A two-electron ZnO quantum dot in a magnetic field

Two electrons move in a continuous plane with ħω₀ = 5 meV of parabolic confinement and a perpendicular field of 9 T. ZnO is modelled by one band with m* = 0.3, dielectric constant 8.5 and |g*| = 2, taking 1 hartree = 27211.4 meV and μ_B = 0.057884 meV/T as exact. Is the ground state a singlet or a triplet?

Bounds on ε, on energies and on the fields at which levels change order are rounded outwards (lower ones down, upper ones up). Percentages come from the printed bounds.

In meV, ½ħω_c = 0.057884 × 9/0.3 = 1.736520, ħω = √(5² + 1.736520²) = 5.292967, and the effective hartree is 27211.4 × 0.3/8.5² = 112.9885. So the relative motion is p² + r²/4 + λ/r with λ = √(112.9885/5.292967) = 4.620272. If λ/r raises its lowest level of angular momentum m by ε, the energy is 5.292967(2 + m + ε) − 1.736520m, less 2 × 0.057884 × 9 = 1.04191 for the triplets of odd m. Only m ≥ 0 can win.

In the free state, Bazley gives ε ≥ min(λ/⟨r⟩, 2), and first order ε ≤ λ⟨r⟩/(2m + 1). The tangent 1/r ≥ 3/2a − r²/2a³ leaves an oscillator.
m | ⟨r⟩ | Bazley | a | tangent | first order
0 | √(π/2) | 2.000 | 2.2 | 3.1502 + 1(√0.1322 − 1), so 2.513 | 5.791
1 | (3/2)√(π/2) | 2.000 | 2.5 | 2.7722 + 2(√0.4086 − 1), so 2.050 | 2.896
2 | (15/8)√(π/2) | 1.966 | 2.8 | 2.4751 + 3(√0.5791 − 1), so 1.758 | 2.172

Now let f be that state times n powers of r. Rayleigh–Ritz gives upper bounds, and the inner projection λ/r ≥ λ|g⟩⟨g|r|g⟩⁻¹⟨g|, on the functions g = (free Hamiltonian − energy)f, gives lower ones.
m | at λ = 0 | simple bounds | n = 8
0 | 10.586 | [23.887, 41.238] | [27.27173, 27.27174]
1 | 13.100 | [23.951, 28.429] | [25.79866, 25.79867]
2 | 17.699 | [28.104, 29.196] | [28.13975, 28.13976]
The tangent at a = 3.1 puts m = 3 above 28.458 even with the Zeeman term, and rises by about 2.7 for each further m. So the ground state is the m = 1 triplet, with the m = 0 singlet 1.47306 to 1.47308 meV higher. Of the listed m, the simple bounds would leave m = 0, 1 and 2 open.

The first five m have these energies at other fields, where a higher m may lie lower.
B (T) | ħω | λ | m = 0 | m = 1 | m = 2 | m = 3 | m = 4
0 | √(25 + 0²) = 5.000 | 4.754 | [26.080, 26.081] | [27.290, 27.291] | [30.123, 30.124] | [33.753, 33.754] | [37.802, 37.803]
2.25 | √(25 + 0.4341²) = 5.019 | 4.745 | [26.157, 26.158] | [26.678, 26.679] | [29.350, 29.351] | [32.301, 32.302] | [36.194, 36.195]
4.5 | √(25 + 0.86826²) = 5.0748 | 4.719 | [26.386, 26.387] | [26.230, 26.231] | [28.768, 28.769] | [31.070, 31.071] | [34.839, 34.840]
13.5 | √(25 + 2.605²) = 5.638 | 4.477 | [28.658, 28.659] | [25.911, 25.912] | [28.145, 28.146] | [28.137, 28.138] | [31.713, 31.714]
18 | √(25 + 3.473²) = 6.088 | 4.308 | [30.444, 30.445] | [26.462, 26.463] | [28.667, 28.668] | [27.646, 27.647] | [31.277, 31.278]
27 | √(25 + 5.210²) = 7.221 | 3.956 | [34.841, 34.842] | [28.483, 28.484] | [30.810, 30.811] | [27.969, 27.970] | [31.927, 31.928]

These selected pairs of levels provably change order:
m | n | between (T) | width/upper end | time
0 and 1 | 2 | not resolved | – | –
0 and 1 | 3 | 3.86 and 4.06 | 4.9% | 0.27 s
0 and 1 | 4 | 3.97928 and 3.97946 | 0.0045% | 0.20 s
0 and 1 | 6 | 3.97934 and 3.97935 | 0.00025% | 0.18 s
1 and 3 | 8 | 24.02238 and 24.02239 | 4.2×10⁻⁵% | 0.24 s